A ground-state bootstrap for the Kitaev–Heisenberg chain

Each cell n ∈ ℤ has two spins ½, with Pauli matrices (Xₙ, Yₙ, Zₙ) and (X′ₙ, Y′ₙ, Z′ₙ), and

H = Σₙ [1.5 (XₙX′ₙ + Y′ₙYₙ₊₁) + 0.5 (YₙY′ₙ + ZₙZ′ₙ + X′ₙXₙ₊₁ + Z′ₙZₙ₊₁)].

Without a trial state, bound ⟨Y′ₙYₙ₊₁⟩ and the energy per cell, e, in every translation-invariant ground state.

Bounds are rounded outwards (lower ones down, upper ones up). Widths and percentages come from the printed bounds.

A ground state is stationary and no local operator A can lower its energy, so ⟨[H, A]⟩ = 0 and ⟨A†[H, A]⟩ ≥ 0. For example,

[H, Xₙ] = 2i(−1.5Y′ₙ₋₁Zₙ + 0.5Z′ₙ₋₁Yₙ + 0.5YₙZ′ₙ − 0.5ZₙY′ₙ),
[H, Zₙ] = 2i(−0.5X′ₙ₋₁Yₙ + 1.5Y′ₙ₋₁Xₙ + 0.5XₙY′ₙ − 1.5YₙX′ₙ),
[H, X′ₙ] = 2i(−0.5YₙZ′ₙ + 0.5ZₙY′ₙ + 0.5Y′ₙZₙ₊₁ − 1.5Z′ₙYₙ₊₁),
[H, Z′ₙ] = 2i(−1.5XₙY′ₙ + 0.5YₙX′ₙ + 1.5X′ₙYₙ₊₁ − 0.5Y′ₙXₙ₊₁).

A semidefinite program over locally translation-invariant density matrices on four spins (ordered 1, 1′, 2, …) gives only ⟨Y′ₙYₙ₊₁⟩ ≤ 1. Each line adds one equation, or the real part of one inequality, rescaled and with its strings translated to the origin. It was picked for its gain and brevity, from up to 12 violated ones tried at that step. Its value at the previous optimum and the program's new bound follow.
- A = Y′₁ − iX₁Z′₁: ⟨3X₁X′₁ − Y₁Y′₁ + Z₁Z′₁ + X′₁X₂ + 3Y′₁Y₂ + Z′₁Z₂ + X₁X₂⟩ ≤ −3 (was 3.00), and now ⟨Y′ₙYₙ₊₁⟩ ≤ 0.077.
- A = Y₁Y′₁ + 3Z₁Z′₁: ⟨10X′₁X₂ + 27Y′₁Y₂ + Z′₁Z₂ − 3X₁X₂ − 3X′₁X′₂⟩ ≤ 0 (was 7.46), and now ⟨Y′ₙYₙ₊₁⟩ ≤ 0.062.
- A = X₁X′₁ − Y₁Y′₁ + 2Z₁Z′₁: ⟨5X′₁X₂ + 15Y′₁Y₂ + 2Z′₁Z₂ + 2X₁X₂ − 6Y₁Y₂ + Z₁Z₂ + 2X′₁X′₂ − 6Y′₁Y′₂ + Z′₁Z′₂⟩ ≤ 0 (was 2.14), and now ⟨Y′ₙYₙ₊₁⟩ ≤ 0.057.
- A = X′₁ − iZ₁Y′₁: ⟨X₁X′₁ − Y₁Y′₁ − Z₁Z′₁ − X′₁X₂ − 3Y′₁Y₂ − Z′₁Z₂ − Z₁Z₂⟩ ≥ 1 (was 0.09), and now ⟨Y′ₙYₙ₊₁⟩ ≤ 0.026.

Starting afresh from e ≤ 2.373:
- A = 2Z₂ + iX′₁Y₂ − 2iY′₁X₂: ⟨27X₁X′₁ + 9Y₁Y′₁ + 10Z₁Z′₁ + 21X′₁X₂ + 31Y′₁Y₂ − 20Z′₁Z₂ − 4Z₁Z₂ + 12X′₁X′₂ + 8Y′₁Y′₂ − 4Z′₁Z′₂⟩ ≤ −28 (was 78.54), and now e ≤ 0.204.
- A = Y₁Y′₁: ⟨X′₁X₂ + Z′₁Z₂⟩ ≤ 0 (was 1.42), and now e ≤ −0.098.
- A = X′₁ − X₂ − iY′₁Z₂: ⟨6X₁X′₁ + 3Y₁Y′₁ + 3Z₁Z′₁ − 8X′₁X₂ + 11Y′₁Y₂ + 9Z′₁Z₂ + 2Z₁Z₂ + 2Y′₁Y′₂⟩ ≤ −8 (was 14.74), and now e ≤ −0.661.
The short conditions tried left ⟨Y′ₙYₙ₊₁⟩ ≥ −1 almost or wholly unchanged.

The state may be averaged over complex conjugation and over the Pauli strings that commute with H, which settles many equations. With the remaining ones that fit the window (for single strings A within it), and the inequalities of all A on k adjacent spins, the bounds are as follows. Widths are those of e, relative to the estimate |e| ≈ 3.00083 from the trial state below.

spins | k | equations | ⟨Y′ₙYₙ₊₁⟩ | e | width / |e| | time
3 | 1 | 0 | −1 to 0.704 | −3.373 to 0.001 | 112% | 0.07 s
4 | 2 | 0 | −1 to 0.014 | −3.373 to −1.699 | 56% | 0.1 s
5 | 3 | 12 | −0.915 to −0.191 | −3.158 to −2.435 | 24% | 0.5 s
6 | 4 | 36 | −0.903 to −0.227 | −3.158 to −2.683 | 16% | 13 s

A matrix-product state of bond dimension 32 has ⟨Y′ₙYₙ₊₁⟩ = −0.6242 and proves e ≤ −3.00083. On six spins:

conditions | ⟨Y′ₙYₙ₊₁⟩
equations only | −0.921 to 0.938
equations, k = 1 | −0.921 to 0.453
equations, k = 2 | −0.914 to −0.124
equations, k = 3 | −0.907 to −0.206
equations, k = 4 | −0.903 to −0.227
e ≤ −3.00083 only | −0.909 to −0.313
equations, k = 4, e ≤ −3.00083 | −0.795 to −0.435

On six spins positivity alone gives e ≥ −3.158, and commutators add nothing to these digits. Without a trial state, the best bounds are −0.903 ≤ ⟨Y′ₙYₙ₊₁⟩ ≤ −0.227 and −3.158 ≤ e ≤ −2.683. They come from the first table's row for six spins. The programs' certificates are not printed.